CH₃⁸⁺ as a T: a lower bound from the local energy of a combination of Slater functions

An electron moves around these fixed nuclei, with positions (x, y, z) in bohr:
  1: charge 6 at (−0.002, 0, 0)
  2: charge 1 at (0.498, 0, 0)
  3: charge 1 at (−0.002, 0.5, 0)
  4: charge 1 at (−0.002, −0.5, 0)
E is the ground-state energy. In atomic units, without the constant repulsion between the nuclei, H = −∇²/2 + V, where V is the sum over the nuclei of −(charge)/(distance from the nucleus). Write Δ for ∇².
A variational calculation with many Gaussians gives E ≈ −23.980 (computed). The task is to prove a lower bound without a basis set.

Terms that are alike share a coefficient, and are written as sums:
  Σ is over all the nuclei
  Σ_A is over nucleus 1
  Σ_B is over nucleus 2
  Σ_C is over nuclei 3 and 4
  Σ_K is over the pair (1, 2), 0.50 apart
  Σ_L is over the pairs (1, 3) and (1, 4), 0.50 apart
  Σ_M is over the pairs (2, 3) and (2, 4), 0.71 apart
Inside a sum, a is the electron's distance from the first nucleus and b from the second. So |∇a| = 1 and Δa = 2/a, and c = ∇a·∇b is the cosine of the angle between the directions to the two nuclei. Also r² = x² + y² + z².

For a positive function P, which may have cusps but no kink across a surface, the local energy of φ = P is
  W = Hφ/φ = V − ΔP/(2P).
For any state ψ, integration by parts gives ⟨ψ|H − W|ψ⟩ = ∫|∇ψ − ψ∇φ/φ|²/2 ≥ 0, so E ≥ inf W (Barta's inequality). If P is a linear combination of fixed functions, W ≥ a given bound is one linear constraint on the coefficients for each point, so the best bound comes from linear programs, and needs no integrals. Only a few constraints are active. Adding a multiple of f to P changes W at the rate ((V − W)f − Δf/2)/P. The sum of these rates, weighted by the active constraints' Lagrange multipliers, is the rate at which the best bound starts to change, so it gives the coefficient's sign. The exception is an f that outgrows P far away, as a negative coefficient would then make P negative. Limits are for ε → 0⁺. Where W diverges, the constraint is that its leading coefficient is not negative, and the rates are those of that coefficient. The rates use the printed coefficients. Multipliers and optimized values are only computed. The multipliers add up to 1, apart from those where W diverges, and negligible ones are left out. “Proved” means that P > 0 and W ≥ the bound were verified for all configurations by interval arithmetic on boxes, with 1/r as a coordinate far away, and with each pole bounded through its coefficient. Proved bounds are rounded down, and the gaps and their percentages come from the bounds and E as printed.

Far away, W tends to −k²/2 if P falls off as exp(−kr), so the bound can only approach E if k ≤ √(−2E) ≈ 6.93. Start with equal orbitals on all the nuclei, P = Σ(exp(−6.2a)). At a nucleus, W has a pole with coefficient 6.2/P minus the charge. For one nucleus of each kind:
  nucleus 1: P ≈ 1.135, coefficient −0.537
  nucleus 2: P ≈ 1.070, coefficient 4.794
  nucleus 3: P ≈ 1.060, coefficient 4.849
A negative pole leaves W unbounded below, so this gives no bound.

Each new term comes from a scan of simple ones, with exponents and constants sized from the variational calculation. Every candidate in turn is added, with all the coefficients roughly optimized, and is set aside if that fails or makes them very large. One of the rest is picked by how close its bound comes to the computed E, with a penalty for a long formula. The other candidates shown are sampled afterwards, favouring those that gain, but leaving out any that beat it or nearly tie. Pairs of the candidates shown are tried too, though some may be skipped. A pair is kept only if it looks clearly better than those tried that include the term picked and have no tiny coefficient. The search also tries dropping a term that it added earlier. These tries are reported only when they are adopted.

Round 1. About 120 candidates are tried for a term βf, including these:
  f = Σ_K((a + b) exp(−3.1a − 3.1b)), Δf = Σ_K((2/a − 6.2(a + b)/a + 2/b − 6.2(a + b)/b − 12.4(1 + c) + 19.22(1 + c)(a + b)) exp(−3.1a − 3.1b)). It outgrows P far away, so β ≥ 0.
  f = Σ_L(exp(−6.2a)/(0.5 + b)), Δf = Σ_L((−12.4/(a(0.5 + b)) + 38.44/(0.5 + b) − 2/(b(0.5 + b)²) + 12.4c/(0.5 + b)² + 2/(0.5 + b)³) exp(−6.2a)).
  f = Σ_A(exp(−6.2a)), Δf = Σ_A((38.44 − 12.4/a) exp(−6.2a)).
  f = exp(−6.2√(0.1 + r²)), Δf = (38.44r²/(0.1 + r²) + 6.2r²/((0.1 + r²)√(0.1 + r²)) − 18.6/√(0.1 + r²)) exp(−6.2√(0.1 + r²)).
With all the coefficients optimized again:
  f | best β | bound
  Σ_K((a + b) exp(−3.1a − 3.1b)) | no bound
  Σ_L(exp(−6.2a)/(0.5 + b)) | 4.2 | −27.8
  Σ_A(exp(−6.2a)) | 14 | −26.3
  exp(−6.2√(0.1 + r²)) | −0.73 | −34.5
Keep Σ_A(exp(−6.2a)), so that P = Σ(exp(−6.2a)) + β Σ_A(exp(−6.2a)).
With β = 14, E ≥ −26.3 is proved, which leaves a gap of 2.3 to the computed E.
At the optimum, the active constraint is:
  (1) (0.26, 0, 0), 0.24 from nucleus 2: multiplier 1

Round 2. About 120 candidates are tried for a term γf, including these:
  f = Σ_K(a exp(−6.2b)), Δf = Σ_K((2/a − 12.4a/b + 38.44a − 12.4c) exp(−6.2b)). It outgrows P far away, so γ ≥ 0.
  f = Σ_M(ab exp(−5a − 5b)), Δf = Σ_M((2a/b + 2b/a − 10a(2 + c) − 10b(2 + c) + 2c + 50ab(1 + c)) exp(−5a − 5b)).
  f = Σ_M((a + b) exp(−3.1a − 3.1b)), Δf = Σ_M((2/a − 6.2(a + b)/a + 2/b − 6.2(a + b)/b − 12.4(1 + c) + 19.22(1 + c)(a + b)) exp(−3.1a − 3.1b)). It outgrows P far away, so γ ≥ 0.
  f = Σ_L((b² − a²) exp(−10b)), Δf = Σ_L((20a²/b − 60b − 100a² + 40ac + 100b²) exp(−10b)).
  f = Σ_C(a exp(−10a)), Δf = Σ_C((2/a − 40 + 100a) exp(−10a)).
  f = Σ_B(exp(−6.2a)), Δf = Σ_B((38.44 − 12.4/a) exp(−6.2a)).
With all the coefficients optimized again:
  f | rate at (1) | best γ | bound
  Σ_K(a exp(−6.2b)) | −0.66 | no gain (meaning under about 1% of what is left to gain)
  Σ_M(ab exp(−5a − 5b)) | 0.016 | 90 | −25.50
  Σ_M((a + b) exp(−3.1a − 3.1b)) | 0.23 | 18 | −25.65
  Σ_L((b² − a²) exp(−10b)) | −0.00067 | no gain
  Σ_C(a exp(−10a)) | −0.027 | −2.7 | −26.20
  Σ_B(exp(−6.2a)) | 0.17 | 1.4 | −26.13
Keep Σ_M(ab exp(−5a − 5b)), so that P = Σ(exp(−6.2a)) + β Σ_A(exp(−6.2a)) + γ Σ_M(ab exp(−5a − 5b)).
With γ = 90 and β = 24, E ≥ −25.51 is proved, which leaves a gap of 1.5.
At the optimum, the active constraints are:
  (1) (0.2, 0, 0), 0.20 from nucleus 1: multiplier 0.98
  (2) (0.43, 0, 0), 0.068 from nucleus 2: multiplier 0.02

Round 3. So far k = 6.2. Try other values in P = Σ(exp(−ka)) + β Σ_A(exp(−ka)) + γ Σ_M(ab exp(−5a − 5b)), optimizing the coefficients for each:
  k = 4.9: no bound
  k = 5.5: −154.27
  k = 6: −26.49
  k = 6.2: −25.50
  k = 6.5: −25.87
  k = 6.9: −27.05
So k stays at 6.2.

Round 4. About 120 candidates are tried for a term δf, including these:
  f = Σ_L(ab exp(−3.1a − 3.1b)), Δf = Σ_L((2a/b + 2b/a − 6.2a(2 + c) − 6.2b(2 + c) + 2c + 19.22ab(1 + c)) exp(−3.1a − 3.1b)). It outgrows P far away, so δ ≥ 0.
  f = z² exp(−6.2√(0.05 + r²))/(0.05 + r²), Δf = (2/(0.05 + r²) − 43.4z²/((0.05 + r²)√(0.05 + r²)) − 14z²/(0.05 + r²)² + 38.44r²z²/(0.05 + r²)² + 31r²z²/((0.05 + r²)²√(0.05 + r²)) + 8r²z²/(0.05 + r²)³) exp(−6.2√(0.05 + r²)).
  f = z² exp(−6.2√(0.1 + r²))/(0.1 + r²), Δf = (2/(0.1 + r²) − 43.4z²/((0.1 + r²)√(0.1 + r²)) − 14z²/(0.1 + r²)² + 38.44r²z²/(0.1 + r²)² + 31r²z²/((0.1 + r²)²√(0.1 + r²)) + 8r²z²/(0.1 + r²)³) exp(−6.2√(0.1 + r²)).
  f = Σ_L((a + b) exp(−3.1a − 3.1b)), Δf = Σ_L((2/a − 6.2(a + b)/a + 2/b − 6.2(a + b)/b − 12.4(1 + c) + 19.22(1 + c)(a + b)) exp(−3.1a − 3.1b)). It outgrows P far away, so δ ≥ 0.
With all the coefficients optimized again:
  f | rates at (1), (2) | weighted sum | best δ | bound
  Σ_L(ab exp(−3.1a − 3.1b)) | −0.016, −0.0051 | −0.016 | no gain
  z² exp(−6.2√(0.05 + r²))/(0.05 + r²) | −0.22, −0.081 | −0.22 | −1.4 | −25.22
  z² exp(−6.2√(0.1 + r²))/(0.1 + r²) | −0.090, −0.049 | −0.089 | −3.9 | −25.16
  Σ_L((a + b) exp(−3.1a − 3.1b)) | −0.020, −0.13 | −0.022 | no gain
Keep z² exp(−6.2√(0.1 + r²))/(0.1 + r²), so that P = Σ(exp(−6.2a)) + β Σ_A(exp(−6.2a)) + γ Σ_M(ab exp(−5a − 5b)) + δz² exp(−6.2√(0.1 + r²))/(0.1 + r²).
With δ = −4, γ = 87 and β = 25, E ≥ −25.17 is proved, which leaves a gap of 1.2.
At the optimum, the active constraints are:
  (1) (0.21, 0, 0), 0.21 from nucleus 1: multiplier 0.7
  (2) (0.06, 0, 0.24), 0.25 from nucleus 1: multiplier 0.27
  (3) (0.42, 0, 0), 0.078 from nucleus 2: multiplier 0.03

Round 5. About 120 candidates are tried for a term ηf, including these:
  f = y² exp(−6.2√(0.05 + r²))/(0.05 + r²), Δf = (2/(0.05 + r²) − 43.4y²/((0.05 + r²)√(0.05 + r²)) − 14y²/(0.05 + r²)² + 38.44r²y²/(0.05 + r²)² + 31r²y²/((0.05 + r²)²√(0.05 + r²)) + 8r²y²/(0.05 + r²)³) exp(−6.2√(0.05 + r²)).
  f = Σ_M(exp(−5a − 5b)), Δf = Σ_M((−10/a − 10/b + 50 + 50c) exp(−5a − 5b)).
  f = Σ_K((a² − b²) exp(−10a)), Δf = Σ_K((−60a + 20b²/a + 100a² − 100b² + 40bc) exp(−10a)).
  f = Σ_A(a exp(−6.2a)), Δf = Σ_A((2/a − 24.8 + 38.44a) exp(−6.2a)). It outgrows P far away, so η ≥ 0.
  f = Σ_A(a² exp(−6.2a)), Δf = Σ_A((6 − 37.2a + 38.44a²) exp(−6.2a)). It outgrows P far away, so η ≥ 0.
  f = Σ_A(a² exp(−10a)), Δf = Σ_A((6 − 60a + 100a²) exp(−10a)).
With all the coefficients optimized again:
  f | rates at (1), (2), (3) | weighted sum | best η | bound
  y² exp(−6.2√(0.05 + r²))/(0.05 + r²) | −0.21, −0.20, −0.083 | −0.20 | −0.15 | −25.14
  Σ_M(exp(−5a − 5b)) | 0.0042, −0.023, 1.1 | 0.030 | 10 | −25.10
  Σ_K((a² − b²) exp(−10a)) | 0.16, 0.075, 0.024 | 0.13 | 1.7 | −24.95
  Σ_A(a exp(−6.2a)) | 0.050, 0.091, −0.0045 | 0.059 | 2.9 | −25.01
  Σ_A(a² exp(−6.2a)) | −0.013, 0.0054, 0.014 | −0.0072 | no gain
  Σ_A(a² exp(−10a)) | 0.010, 0.016, −0.00067 | 0.011 | 22 | −24.98
Keep Σ_K((a² − b²) exp(−10a)), so that P = Σ(exp(−6.2a)) + β Σ_A(exp(−6.2a)) + γ Σ_M(ab exp(−5a − 5b)) + δz² exp(−6.2√(0.1 + r²))/(0.1 + r²) + η Σ_K((a² − b²) exp(−10a)).
With η = 1.7, δ = −3, γ = 90 and β = 21, E ≥ −24.97 is proved, which leaves a gap of 0.99.

So far, P = Σ(exp(−6.2a)) + 21 Σ_A(exp(−6.2a)) + 90 Σ_M(ab exp(−5a − 5b)) − 3z² exp(−6.2√(0.1 + r²))/(0.1 + r²) + 1.7 Σ_K((a² − b²) exp(−10a))
gives E ≥ −24.97. The gap is 4.1% of the binding energy, −E.

The search went further. Those steps are left out, as each gained little or was not proved, but they did lead to a better bound. The best one proved is E ≥ −24.77, which leaves a gap of 0.79, and comes from
  P = Σ(exp(−6.2a)) + 20.4 Σ_A(exp(−6.2a)) − 10 Σ_M(ab exp(−5a − 5b)) − 4.5z² exp(−6.2√(0.1 + r²))/(0.1 + r²) + 0.07 Σ_K((a² − b²) exp(−10a)) + 40 Σ_A(a² exp(−10a)) + 20x exp(−10√(0.05 + r²)).